Temple's bound by hand for the lowest S level of charges −1, −1, +3 with masses 5, 1, 20

Particles 1, 2 and 3 have charges −1, −1, +3 and masses 5, 1, 20, and move in continuous space. With ħ = 1,
H = p₁²/10 + p₂²/2 + p₃²/40 − 3/r₁ − 3/r₂ + 1/r₁₂,
where r₁ and r₂ are measured from particle 3 and p₃ = −p₁ − p₂.
The S sector has L = 0 and even parity. Its continuum starts at E∞ = −18, the 1s energy of the pair (1, 3), whose reduced mass is 4. Enclose its lowest level E₁ with a single exponential, relative to the binding energy B = E∞ − E₁.

Bounds are rounded outwards (lower ones down, upper ones up). Gaps and the final percentages come from the printed numbers.

Removing the recoil. Particle 3's kinetic energy and a share of particle 1's attraction form a hydrogenic problem, so p₃²/40 − 0.6/r₁ ≥ −20 × 0.6²/2. That leaves an atom with a fixed centre:
H ≥ H′ = p₁²/10 + p₂²/2 − 2.4/r₁ − 3/r₂ + 1/r₁₂ − 3.6

The next level. Removing the positive term 1/r₁₂ lowers the first levels to −22.5 (1s1s), −19.125 (1s2s) and −18.5 (1s3s). On 1s1s and 1s2s, r₁₂ has the matrix D ≈ [0.5197, −0.1823; −0.1823, 2.005], and by Cauchy–Schwarz 1/r₁₂ is at least the operator that is D⁻¹ on them and 0 elsewhere (Bazley's projection). Adding D⁻¹ to their energies gives [−20.512, 0.181; 0.181, −18.610], with eigenvalues −20.529 and −18.593. 1s3s and the higher states stay put, so, rounding down, E₂ ≥ −18.6. With no level in between, (H − E₁)(H + 18.6) ≥ 0, which is Temple's E₁ ≥ ⟨H⟩ − σ²/(−18.6 − ⟨H⟩) for a state with ⟨H⟩ < −18.6 and variance σ².

An uncorrelated function. Take φ = exp(−12r₁ − 2r₂), with θᵢ the angle at particle i:
Hφ/φ = −20.1 − 0.9/r₂ + 1/r₁₂ − 1.2 cos θ₃.
Here ⟨1/r₂⟩ = 2, ⟨1/r₁₂⟩ = 660/343 and ⟨cos θ₃⟩ = 0, so ⟨H⟩ ≈ −20.1000 − 1.8000 + 1.9242 = −19.9758, which rounds up to −19.975. Also ⟨1/r₁₂²⟩ = 10656/1225 − (41472/42875) ln(6) ≈ 6.966, ⟨1/r₂²⟩ = 8, ⟨1/(r₂r₁₂)⟩ = 312/49, ⟨cos² θ₃⟩ = 1/3 and ⟨cos θ₃/r₁₂⟩ = 72/343. The covariances of 1/r₂, 1/r₁₂ and cos θ₃ are
[4.000, 2.519, 0; 2.519, 3.263, 0.2099; 0, 0.2099, 0.3333].
Weighted by the coefficients in Hφ/φ, the diagonal gives 3.240 + 3.263 + 0.480 and the cross terms −5.038, so σ² ≈ 1.945. Subtracting 1.945/1.375 gives −21.390 ≤ E₁ ≤ −19.975.

A correlated function. Take φ = exp(−12r₁ − 2.2r₂ + 0.2r₁₂):
Hφ/φ = −20.565 − 0.69/r₂ + 0.76/r₁₂ + 0.48 cos θ₁ + 0.44 cos θ₂ − 1.32 cos θ₃.
Here ⟨1/r₂⟩ = 34364/17117, ⟨1/r₁₂⟩ = 32804/17117, ⟨cos θ₁⟩ ≈ 0.1764, ⟨cos θ₂⟩ = 16467/17117 and ⟨cos θ₃⟩ ≈ −0.01603, so ⟨H⟩ ≈ −20.56500 − 1.38524 + 1.45651 + 0.08467 + 0.42329 + 0.02116 = −19.96461, which rounds up to −19.964. The covariances of 1/r₂, 1/r₁₂, cos θ₁, cos θ₂ and cos θ₃ are
[4.081, 2.515, 0.2096, −0.1271, 0.002118; 2.515, 3.196, −0.01988, −0.1084, 0.2096; 0.2096, −0.01988, 0.3248, −0.009037, −0.3102; −0.1271, −0.1084, −0.009037, 0.01310, −0.01059; 0.002118, 0.2096, −0.3102, −0.01059, 0.3326].
Weighted by the coefficients in Hφ/φ, the diagonal gives 1.9430 + 1.8460 + 0.0748 + 0.0025 + 0.5795 and the cross terms −2.8015, so σ² ≈ 1.644. Subtracting 1.644/1.364 gives −21.170 ≤ E₁ ≤ −19.964.

For scale, a separate calculation with 111 Hylleraas terms gives −19.99194 ≤ E₁ ≤ −19.99164, whose upper end gives B ≈ 1.99. These are several choices of exp(−αr₁ − βr₂ + γr₁₂), some tuned on a coarse grid:
choice | α, β, γ | E₁ ≤ | σ² | E₁ ≥ | gap/B
hydrogenic | 12, 20/7, 0 | −19.619 | 5.70 | −25.22 | 2.8
tuned for ⟨H⟩ at γ = 0 | 12, 2, 0 | −19.975 | 1.945 | −21.390 | 0.71
tuned for Temple at γ = 0 | 12, 2, 0 | −19.975 | 1.945 | −21.390 | 0.71
tuned for ⟨H⟩ | 12, 2, 0 | −19.975 | 1.945 | −21.390 | 0.71
tuned for Temple | 12, 2.2, 0.2 | −19.964 | 1.644 | −21.170 | 0.61
exact cusps | 12, 20/7, 5/6 | −19.8424 | 4.402 | −23.386 | 1.8

One more term, ψ = (1 + t f) exp(−12r₁ − 2.2r₂ + 0.2r₁₂), with t chosen for the lower bound:
f | t | E₁ ≤ | σ² | E₁ ≥ | gap/B
r₁₂² | −0.11 | −19.954 | 1.462 | −21.034 | 0.54
r₁r₂ cos θ₃ | 0.48 | −19.985 | 1.041 | −20.737 | 0.38
r₂² | 0.59 | −19.756 | 1.294 | −20.876 | 0.56
The table leaves out f = r₁₂, (r₁ − r₂)², r₁r₂, r₁, r₂ and (r₁₂ − r₂), each of which removes under 3% of the lower bound's error. For f = r₁r₂ cos θ₃, in Lehmann's form, E₁ ≥ −18.6 + ‖(H + 18.6)ψ‖²/⟨ψ|H + 18.6|ψ⟩ ≈ −18.6 − (3.506 − 2.293t + 2.399t²)/(1.365 + 0.08781t − 0.09758t²), which at t = 0.48 is at least −20.737.

Measured from −19.99164, that function's upper bound is 0.33% of B higher and its lower bound 37% lower, against 130% without repulsion. Bazley's small matrix itself gives E₁ ≥ −20.53, which is 27% lower, and so beats every Temple bound from these one- and two-term functions.